23 + 7 unequal charges on the sphere S² with the Coulomb repulsion 1/r

30 classical particles lie on the unit sphere in ℝ³: 23 of kind A with charge q = 1 and 7 of kind B with charge q = 3. A pair at chord distance r has the energy qq′ times 1/r. Enclose the lowest total energy E₀.

Bounds are rounded outwards (lower ones down, upper ones up). Unless stated otherwise, gaps come from the printed bounds.

With t = x·y = 1 − r²/2, two unit charges have f(t) = 1/(2 − 2t)^(1/2). The zonal polynomials of S² are P₁ = t, P₂ = (3t² − 1)/2, P₃ = (5t³ − 3t)/2, P₄ = (35t⁴ − 30t² + 3)/8, … By the addition theorem, Σ_ij z_i z_j P_k(t_ij) ≥ 0 for any weights z.

First take z = q. Then any h = Σ c_k P_k ≤ f with c₁, c₂, … ≥ 0 gives E₀ ≥ [1936c₀ − 86h(1)]/2, as Σq = 44 and Σq² = 86. That is the Delsarte–Yudin problem for M = 968/43 ≈ 22.512 equal particles. If their low multipoles vanished, a particle's partners would have Σ t^j = M⟨t^j⟩ − 1, with the uniform average ⟨t^j⟩, that is −1, 6.5039, −1, 3.5023, −1, 2.2159, … The best h of degree m touches f at the nodes t of their Gauss or Radau rule, with weights w, and proves 43 Σ w f. The table skips some m, and uses the unrounded t and w.
m | t (w) | f(t) | lower bound
1 | −0.046 (21.51) | 0.6912 | 639
2 | −1 (5.34), 0.268 (16.17) | 0.5000, 0.8267 | 689.6
3 | −0.602 (10.61), 0.494 (10.9) | 0.5587, 0.9940 | 720.8
4 | −1 (2.33), −0.338 (10.79), 0.592 (8.39) | 0.5000, 0.6114, 1.107 | 733.4
5 | −0.795 (5.7), −0.085 (9.26), 0.658 (6.56) | 0.5278, 0.6789, 1.209 | 740.38
7 | −0.904 (2.76), −0.507 (6.01), 0.104 (7.27), 0.693 (5.47) | 0.5124, 0.5761, 0.7471, 1.275 | 743.16

A single h touches f at the same t for all pairs, whatever their charges. Instead give pairs of the kinds a and b their own h_ab = c_ab + Σ G_k[a, b] P_k ≤ f. If the matrices G_k are positive semidefinite, each multipole term T_k = ½ Σ_ij q_i q_j G_k[a_i, a_j] P_k(t_ij) is nonnegative, and E is a constant plus Σ_pairs qq′(f − h_ab) + Σ T_k. A certificate of degree 4, checked in interval arithmetic, is
h_AA = 0.85239 + 0.616 P₁ + 0.3978 P₂ + 0.2361 P₃ + 0.1018 P₄
h_AB = 0.84666 + 0.5761 P₁ + 0.3447 P₂ + 0.1764 P₃ + 0.0611 P₄
h_BB = 0.83637 + 0.5389 P₁ + 0.2987 P₂ + 0.1329 P₃ + 0.0367 P₄
The G_k pass an exact positivity test, with determinants 7.1×10⁻⁵, 4.8×10⁻⁶, 0.00026, 2.9×10⁻⁶. The constant is qq′c_ab for each pair, less ½q² Σ_k G_k[a, a] for each particle:
E₀ ≥ 253 × 0.85239 + 483 × 0.84666 + 189 × 0.83637 − 11.5 × 1.3517 − 31.5 × 1.0072 = 735.39403.

Semidefinite programs give the best certificates. The middle columns are the dual optimum's nearest shell with at least 0.05 partners, as t (partners), and are uncertified.
degree | A around A | A around B | B around B | lower bound | seconds
1 | −0.002 (22) | −0.049 (23) | −0.099 (6) | 639 | 0.08
2 | 0.33 (17.2) | 0.264 (16.48) | 0.192 (4.84) | 690.2 | 0.1
4 | 0.675 (9.38) | 0.58 (7.8) | 0.473 (3.08) | 735.4 | 0.2
6 | 0.791 (5.59) | 0.665 (5.87) | 0.515 (2.46) | 746.86 | 0.2
9 | 0.828 (3.19) | 0.702 (6.98) | 0.523 (0.67) | 749.670 | 0.2
15 | 0.827 (2.92) | 0.71 (7.18) | 0.546 (0.08) | 749.877 | 0.8
24 | 0.827 (2.91) | 0.71 (7.19) | 0.542 (0.08) | 749.878 | 0.99

The best of 800 numerical descents (point group Cs) has its nearest pairs in these ranges (up to four in a row).
pairs | t (partners) | energy of all such pairs
A around A | 0.86 to 0.65 (3.48), 0.52 to 0.23 (4.09), 0.16 to −0.15 (5.57), −0.23 to −0.24 (0.35) | 213.9901
A around B | 0.73 to 0.65 (6.29), 0.46 (0.14), 0.36 to 0.2 (4.43), 0.09 (0.29) | 402.1854
B around B | 0.58 to 0.56 (0.86), 0.12 to 0.02 (2.86), −0.49 (0.57), −0.74 to −0.8 (1.43) | 133.9947
So 749.878 ≤ E₀ ≤ 750.171. Relative to the correlation energy (the 174.8 saved over random positions), the gap is 4.0% with a single h of degree 7, and with matrices 64% at degree 1, 34% at 2, 8.5% at 4, 1.9% at 6, 0.29% at 9, 0.17% at 15 and 0.17% at 24.

From unrounded values, the last gap comes from f − h on AA pairs (33%), f − h on AB pairs (12%), T₂ (11%), T₉ (10%) and other terms, each no larger (34% in all). In the degree-24 certificate, the top eigenvectors of G₁, G₂, …, times the charges, weight a B 2.68, 2.39, 2.02, 1.6, 1.13, 0.61, 0.04, −0.6 times as much as an A, against the charge ratio 3.